A one-dimensional cluster A₄B with contact forces

The real line holds four bosons A of mass 4 and one particle B of mass 5. H = Σpᵢ²/2mᵢ + Σgᵢⱼδ(xᵢ − xⱼ) over ten pairs (ħ = 1), where g(AA) = −3 and g(AB) = −1. Is A₄B stable, and where is the bottom E of its spectrum?

Decimal bounds, including those on the margin of stability, are rounded outwards (lower ones down, upper ones up). Percentages come from the printed bounds.

A pair of reduced mass μ has the cusp exp(−κ|x|), with κ = −μg: κ(AA) = 3 × 2 = 6 and κ(AB) = 1 × 20/9 = 20/9. So A₂ is bound at −½ × 6 × 3 = −9 and AB is bound at −½ × 20/9 × 1 = −10/9.

Hall–Post: the internal kinetic energy is the sum of the pairs' relative ones with weights (mᵢ + mⱼ)/21, and each weight divides that pair's energy. That gives E ≥ −6 × 9/(8/21) − 4 × (10/9)/(3/7) = −16429/108 ≥ −152.1204.

Barta: E is at least the least Hψ/ψ of any positive ψ. The product ψ of the ten cusps cancels every δ, and decays in each gap at the rate a = Σκ of the pairs spanning it. With vᵢ = −∂ᵢ ln ψ/mᵢ, the three orderings up to reflection have
ordering | a | v | Hψ/ψ = −Σ½mv² | probability, rounded to sum to 1
AAAAB | 182/9, 256/9, 74/3, 80/9 | −91/18, −37/18, 17/18, 71/18, 16/9 | −8281/162 − 1369/162 − 289/162 − 5041/162 − 640/81 = −2710/27 | 0.6134
AAABA | 182/9, 256/9, 74/3, 182/9 | −91/18, −37/18, 17/18, 8/9, 91/18 | −8281/162 − 1369/162 − 289/162 − 160/81 − 8281/162 = −1030/9 | 0.2697
AABAA | 182/9, 256/9, 256/9, 182/9 | −91/18, −37/18, 0, 37/18, 91/18 | −8281/162 − 1369/162 − 1369/162 − 8281/162 = −9650/81 | 0.1169
The least value, in AABAA, proves E ≥ −9650/81 ≥ −119.1359. The probabilities go as 1/Πa, halved for AABAA with no separate mirror image, and averaging with their unrounded values gives E ≤ −44990/423 ≤ −106.3593.

The v need not be a gradient. Squaring ∂ᵢ + mᵢvᵢ proves E ≥ −max Σ½mv² whenever the separation speeds of two neighbours, before and after their exchange, add up to at least −2g: 6 for AA and 2 for AB. The optimum rounds to this, with v reversed and negated in mirror images.
ordering | v | Σ½mv²
AAAAB | −5.21, −2.21, 0.79, 3.79, 2.28 | 107.0288
AAABA | −5.02, −2.02, 0.98, 1.14, 4.65 | 106.9764
AABAA | −4.84, −1.84, 0, 1.84, 4.84 | 107.2448
In AAAAB, for instance, AA has 2 × 3 = 6 and AB has −1.51 + 3.51 = 2 with AAABA. Hence E ≥ −107.2448.

For an upper bound, let the rate in a gap depend freely on the two groups that it separates: a = 20.1 for A–A₃B, 10.8 for B–A₄, 28.6 for A₂–A₂B and 25.6 for AB–A₃.
ordering | probability | v | Σ½mv² | contacts Σga
AAAAB | 0.5625 | −5.025, −2.125, 0.75, 3.7, 2.16 | 99.70 | −60.3 − 85.8 − 76.8 − 10.8 = −233.7
AAABA | 0.3022 | −5.025, −2.125, 0.75, 1.1, 5.025 | 114.2 | −60.3 − 85.8 − 25.6 − 20.1 = −191.8
AABAA | 0.1353 | −5.025, −2.125, 0, 2.125, 5.025 | 119.1 | −60.3 − 28.6 − 28.6 − 60.3 = −177.8
The unrounded entries give E ≤ −106.7770, and sums of 3, 8 and 24 such functions, with identical particles told apart and then symmetrized, give −106.8478, −106.8873 and −106.9003 (7.7 s).

Against E ≤ −106.9003, relative gaps are 42% for Hall–Post, 11% for Barta and 0.13% for the unrounded v, whose bound is −107.0436 (7 ms). Uncertified, the optimum's multipliers (and the trial state) give probability 0.529 (0.547) to AAAAB, 0.324 (0.312) to AAABA and 0.147 (0.141) to AABAA, while ⟨δ⟩ is 10.35 (10.34) for AA and 6.95 (6.92) for AB.

The same bound on the fragments gives thresholds of −90 for B + A₄, at least −45.6283 for A + A₃B, −334/9 for AB + A₃ and at least −22.3180 for A₂ + A₂B. So A₄B is stable, by at least 16.9003 and at most 17.0436, against B + A₄.